Ising model on the pyrochlore lattice, with J₁, J₃, J₃′ and J₅

The infinite pyrochlore lattice has sites (0,0,0), (1,1,0), (1,0,1), (0,1,1), repeated with periods (2,2,0), (2,0,2) and (0,2,2), with metric R² = x² + y² + z². Each site has a spin σ = ±1, and H = Σ J σᵢσⱼ, counting each pair once, with couplings labelled by symmetry class.

class | R² | example | pairs per site
1 | 2 | (0,0,0) to (1,1,0) | 3
3 | 8 | (0,0,0) to (−2,2,0), no site at its midpoint | 3
3′ | 8 | (0,0,0) to (2,2,0), a site at its midpoint | 3
5 | 14 | (0,0,0) to (3,2,1) | 12

Bound the ground-state energy per site, E₀, for (J₁, J₃, J₃′, J₅) = (−8, −1, 1, 1), (−3, −2, 3, 1), (10, 2, −3, −1), (3, 1, −1, −1), (−3, 1, 1, −1), (3, −1, −1, 1) and (12, 5, 2, 1).

With spatial averages C = ⟨σᵢσⱼ⟩, the energy per site is E = 3J₁C₁ + 3J₃C₃ + 3J₃′C₃′ + 12J₅C₅. An inequality that holds in every state of a small cluster can be averaged over all the cluster's symmetry images. That makes it a linear constraint on these moments in any configuration, periodic or not. Below, a, b, c, … are the values on a cluster's sites, in order, and brackets give the classes of their pairs. Each step adds a constraint that the last optimum violates, and minimizes E again. The steps were picked from a wider search, with the final certificate known.

For (−8, −1, 1, 1), E = −24C₁ − 3C₃ + 3C₃′ + 12C₅. Term by term, E ≥ −42 at the moments (C₁, C₃, C₃′, C₅) = (1, 1, −1, −1).
On the equilateral triangle a (3,1,−2), b (0,0,0), c (2,3,1) [all pairs in class 5], ⟨(a+b+c)²⟩ = 3 + 6C₅ ≥ 1, as the sum is odd, so L₁ = 1 + 3C₅ ≥ 0. It was −2 at the last optimum; now linear programming gives E ≥ −34 at (1, 1, −1, −1/3).
On the straight row a (0,0,0), b (1,1,0), c (2,2,0) [ab, bc in class 1; ac in 3′], (a−b+c)² ≥ 1 gives L₂ = 1 − 2C₁ + C₃′ ≥ 0. It was −2; now E ≥ −28 at (1, 1, 1, −1/3).
On (−2,−2,0), (0,0,0), (1,0,1) [bc in 1; ab in 3′; ac in 5], (a−b+c)² ≥ 1 gives L₃ = 1 − C₁ − C₃′ + C₅ ≥ 0. It was −4/3; now E ≥ −20 at (5/9, 1, 1/9, −1/3).
On (0,0,0), (−2,2,0), (1,0,1) [ac in 1; ab in 3; bc in 5], (b+c−a)² ≥ 1 gives L₄ = 1 − C₁ − C₃ + C₅ ≥ 0. It was −8/9; now E ≥ −52/3 at (5/9, 1/9, 1/9, −1/3).
The certificate is E + 52/3 = (4/3)L₁ + 8L₂ + 5L₃ + 3L₄, in which no term is negative. From above, a search of periodic cells suggests σ = −1 only where z ≡ 0, 1, 5 mod 6 (12-site cell). Per cell 8 of 36, 16 of 36, 16 of 36 and 96 of 144 pairs are antiparallel, which matches the optimum, so E₀ = −52/3.
Relative to the ordering energy (a uniformly random configuration’s energy minus this one’s), 52/3, the gap went 142%, 96%, 62%, 15%, 0, and dropping one constraint reopens it to 15% (L₁), 73% (L₂), 38% (L₃) or 15% (L₄). For general couplings the multipliers are (J₁ + 2J₃ + 2J₃′ + 12J₅)/3 on L₁, J₃ + J₃′ − J₁ on L₂, J₃ − J₁ − 2J₃′ on L₃ and −3J₃ on L₄. Varying J₃ alone, the proof holds for −3 ≤ J₃ ≤ 0. Below −3 the structure is beaten by σ = +1 everywhere, with moments (1, 1, 1, 1).

For (−3, −2, 3, 1), E = −9C₁ − 6C₃ + 9C₃′ + 12C₅. With L₁ to L₄, E ≥ −17 at (0, 2/3, −1, −1/3).
On the sites of L₃, (a+b+c)² ≥ 1 gives L₅ = 1 + C₁ + C₃′ + C₅ ≥ 0. It was −1/3; now E ≥ −46/3 at (1/9, 5/9, −7/9, −1/3).
On a (1,2,−1), b (0,0,0), c (1,1,0), d (3,2,1), e (2,0,2) [ac, bc in 1; ab, cd, ce, de in a further class 2, with R² = 6; ad, be in 3′; ae, bd in 5], ⟨(a+b−c+d+e)²⟩ = 5 − 4C₁ + 4C₃′ + 4C₅ ≥ 1, so L₆ = 1 − C₁ + C₃′ + C₅ ≥ 0. It was −2/9; now E ≥ −15 at (0, 1, −1, 0).
The certificate is E + 15 = 3L₂ + 6L₄ + (9/2)L₅ + (3/2)L₆. Take σ = −1 only at (0,0,0), (−2,2,0), (3,3,0), (1,0,1), (0,1,1), (3,2,1), (2,3,1), (0,−2,2), (1,−1,2), (−2,0,2), (−1,1,2), (0,−1,3), (−1,0,3), (2,1,3), (1,2,3), (1,1,4), with periods (4,4,0), (4,0,4), (0,4,4) (32-site cell). Per cell 48 of 96, 0 of 96, 96 of 96 and 192 of 384 pairs are antiparallel, which matches the optimum, so E₀ = −15.
Relative to the ordering energy, 15, the gap went 13%, 2.2%, 0, and dropping one constraint reopens it to 6.7% (L₄), 6.7% (L₅) or 2.2% (L₆). Dropping just L₂ costs nothing. The simpler choice of σ = −1 only where z ≡ 0, 1, 5 mod 6 (12-site cell) has moments (5/9, 1/9, 1/9, −1/3), so the certificate's nonzero terms are L₅ = 4/3 and L₆ = 2/9, and it lies (9/2)·(4/3) + (3/2)·(2/9) = 19/3 above the lower bound.

For (10, 2, −3, −1), E = 30C₁ + 6C₃ − 9C₃′ − 12C₅. With L₁ to L₆, E ≥ −57 at (−1, −1, 1, 1).
On (0,0,0), (1,1,0), (1,0,1) [all pairs in class 1], (a+b+c)² ≥ 1 gives L₇ = 1 + 3C₁ ≥ 0. It was −2; now E ≥ −37 at (−1/3, −1, 1, 1).
On (0,0,0), (3,2,1), (1,2,3) [bc in 3; ab, ac in 5], (b+c−a)² ≥ 1 gives L₈ = 1 + C₃ − 2C₅ ≥ 0. It was −2; now E ≥ −25 at (−1/3, −1, 1, 0).
On (0,0,0), (2,2,0), (2,0,2) [bc in 3; ab, ac in 3′], (b+c−a)² ≥ 1 gives L₉ = 1 + C₃ − 2C₃′ ≥ 0. It was −2, but (−1/3, 1, 1, 1) still reaches −25.
On (0,0,0), (1,1,0), (3,−2,1) [ab in 1; ac, bc in 5], (a+b−c)² ≥ 1 gives L₁₀ = 1 + C₁ − 2C₅ ≥ 0. It was −4/3; now E ≥ −19 at (−1/3, −1/3, 1/3, 1/3).
On a (0,0,0), b (1,1,0), c (3,3,0), d (1,0,1), e (0,1,1), f (3,0,3), g (0,3,3), add these lines, whose means follow the arrows:
  ab + ad + ae + bd + be + de → 6C₁
  −(bc + df + eg) → −3C₃′
  −(bf + bg + cd + ce + dg + ef) → −6C₅
  cf + cg + fg − (ac + af + ag) → 0, in a further class 7′, with R² = 18
Over 2⁷ states the least sum is −3, so L₁₁ = 1 + 2C₁ − C₃′ − 2C₅ ≥ 0. It was −2/3; now E ≥ −17 at (−1/3, −7/9, 1/9, 1/9).
On (0,0,0), (−2,2,0), (−2,0,2) [all pairs in class 3], (a+b+c)² ≥ 1 gives L₁₂ = 1 + 3C₃ ≥ 0. It was −4/3; now E ≥ −15 at (−1/3, −1/3, 1/3, 0).
The certificate is E + 15 = 6L₇ + (3/2)L₉ + 6L₁₁ + (3/2)L₁₂. Take σ = −1 only at (0,0,0), (1,5,0), (1,0,1), (3,2,1), (2,3,1), (0,5,1), (0,2,2), (1,3,2), with periods (2,0,2), (2,4,−2), (−2,4,2) (16-site cell). Per cell 32 of 48, 32 of 48, 16 of 48 and 96 of 192 pairs are antiparallel, which matches the optimum, so E₀ = −15.
Relative to the ordering energy, 15, the gap went 280%, 147%, 67%, 67%, 27%, 13%, 0, and dropping one constraint reopens it to 49% (L₇), 13% (L₉), 27% (L₁₁) or 13% (L₁₂). As C₃′ = 1/3 − (1/2)L₉ + (1/6)L₁₂, any configuration within ε of E₀ has 1/3 − (1/3)ε ≤ C₃′ ≤ 1/3 + (1/9)ε.

For (3, 1, −1, −1), E = 9C₁ + 3C₃ − 3C₃′ − 12C₅. With L₁ to L₁₂, E ≥ −7 at (−1/3, −1/3, −1/3, 1/3).
The certificate is E + 7 = L₇ + 3L₈ + 3L₁₁. Take σ = −1 only where 2x + y ≡ 0, 1 mod 4 (8-site cell). Per cell 16 of 24, 16 of 24, 16 of 24 and 32 of 96 pairs are antiparallel, which matches the optimum, so E₀ = −7.
Relative to the ordering energy, 7, dropping one constraint reopens the gap to 29% (L₁₁). Dropping just L₇ or L₈ costs nothing. For general couplings the multipliers are J₁ + 2J₃′ on L₇, 3J₃′ − 6J₅ on L₈, −3J₃′ on L₁₁ and J₃ − J₃′ + 2J₅ on L₁₂. Varying J₃′ alone, the proof holds for −3/2 ≤ J₃′ ≤ −1.

For (−3, 1, 1, −1), E = −9C₁ + 3C₃ + 3C₃′ − 12C₅. With L₁ to L₁₂, E ≥ −15 at (1, 1, 1, 1).
The certificate is E + 15 = 3L₂ + 3L₈ + 3(1 − C₁) + 6(1 − C₅). Take σ = +1 everywhere. Per cell 0 of 12, 0 of 12, 0 of 12 and 0 of 48 pairs are antiparallel, which matches the optimum, so E₀ = −15.
Relative to the ordering energy, 15, dropping one constraint reopens the gap to 40% (L₂) or 6.7% (L₈). For general couplings the multipliers are 3J₃′ on L₂, 3J₃ on L₈, −3J₁ − 6J₃′ on (1 − C₁) and −6J₃ − 12J₅ on (1 − C₅). Varying J₅ alone, the proof holds for J₅ ≤ −1/2.

For (3, −1, −1, 1), E = 9C₁ − 3C₃ − 3C₃′ + 12C₅. With L₁ to L₁₂, E ≥ −13 at (−1/3, 1, 1, −1/3).
The certificate is E + 13 = 4L₁ + 3L₇ + 3(1 − C₃) + 3(1 − C₃′). Take σ = −1 only where z ≡ 0 mod 2 (4-site cell). Per cell 8 of 12, 0 of 12, 0 of 12 and 32 of 48 pairs are antiparallel, which matches the optimum, so E₀ = −13.
Relative to the ordering energy, 13, dropping one constraint reopens the gap to 31% (L₁) or 10% (L₇). For general couplings the multipliers are 4J₅ on L₁, J₁ on L₇, −3J₃ on (1 − C₃) and −3J₃′ on (1 − C₃′). Varying J₃ alone, the proof holds for J₃ ≤ 0.

For (12, 5, 2, 1), E = 36C₁ + 15C₃ + 6C₃′ + 12C₅. With L₁ to L₁₂, E ≥ −23 at (−1/3, −1/3, −1/3, −1/3).
On a (2,1,−1), b (1,2,−1), c (0,0,0), d (1,1,0), e (2,2,0), f (3,3,0), g (2,−1,1), k (1,0,1), l (0,1,1), m (4,1,1), o (3,2,1), p (2,3,1), r (1,−1,2), s (2,0,2), t (3,1,2), u (4,2,2), v (3,0,3), w (2,1,3), add:
  2(ab + ad + ae + cl + dl + ep + fp + gk + gr + gs + kl + mo + mt + mu + op + sw + tw + vw) + bd + be + cd + ck + de + dk + ef + eo + fo + kr + ks + ot + ou + rs + st + sv + tu + tv → 54C₁
  3(ag + am + gm + lp + lw + pw) + 2(dt + es + ko) → 24C₃
  2(al + ap + gl + gw + mp + mw) → 12C₃′
  ar + au + bg + bm + bs + bt + co + cp + ct + cw + du + dv + er + ev + fk + fl + fs + fw + gu + ku + lv + mr + or + pv → 24C₅
Over 2¹⁸ states the least sum is −30, so L₁₃ = 5 + 9C₁ + 4C₃ + 2C₃′ + 4C₅ ≥ 0. It was −4/3; now E ≥ −19 at (−1/3, −1/3, −1, 1/3).
The certificate is E + 19 = 3L₇ + L₁₂ + 3L₁₃. Take σ = −1 only at (0,0,0), (0,1,1), (2,0,2), (1,3,2), (3,0,3), (0,3,3), (1,1,4), (1,0,5), with periods (4,0,0), (0,4,0), (2,2,4) (16-site cell). Per cell 32 of 48, 32 of 48, 32 of 48 and 96 of 192 pairs are antiparallel, and the moments are (−1/3, −1/3, −1/3, 0), so E₀ = −19.
Relative to the ordering energy, 19, the gap went 21%, 0, and dropping one constraint reopens it to 4.9% (L₇), 5.4% (L₁₂) or 21% (L₁₃). The simpler choice of σ = −1 only where 2x + y ≡ 0, 1 mod 4 (8-site cell) has moments (−1/3, −1/3, −1/3, 1/3), so the certificate's nonzero term is L₁₃ = 4/3, and it lies 3·(4/3) = 4 above the lower bound.

The searches whose results were kept took 2 s.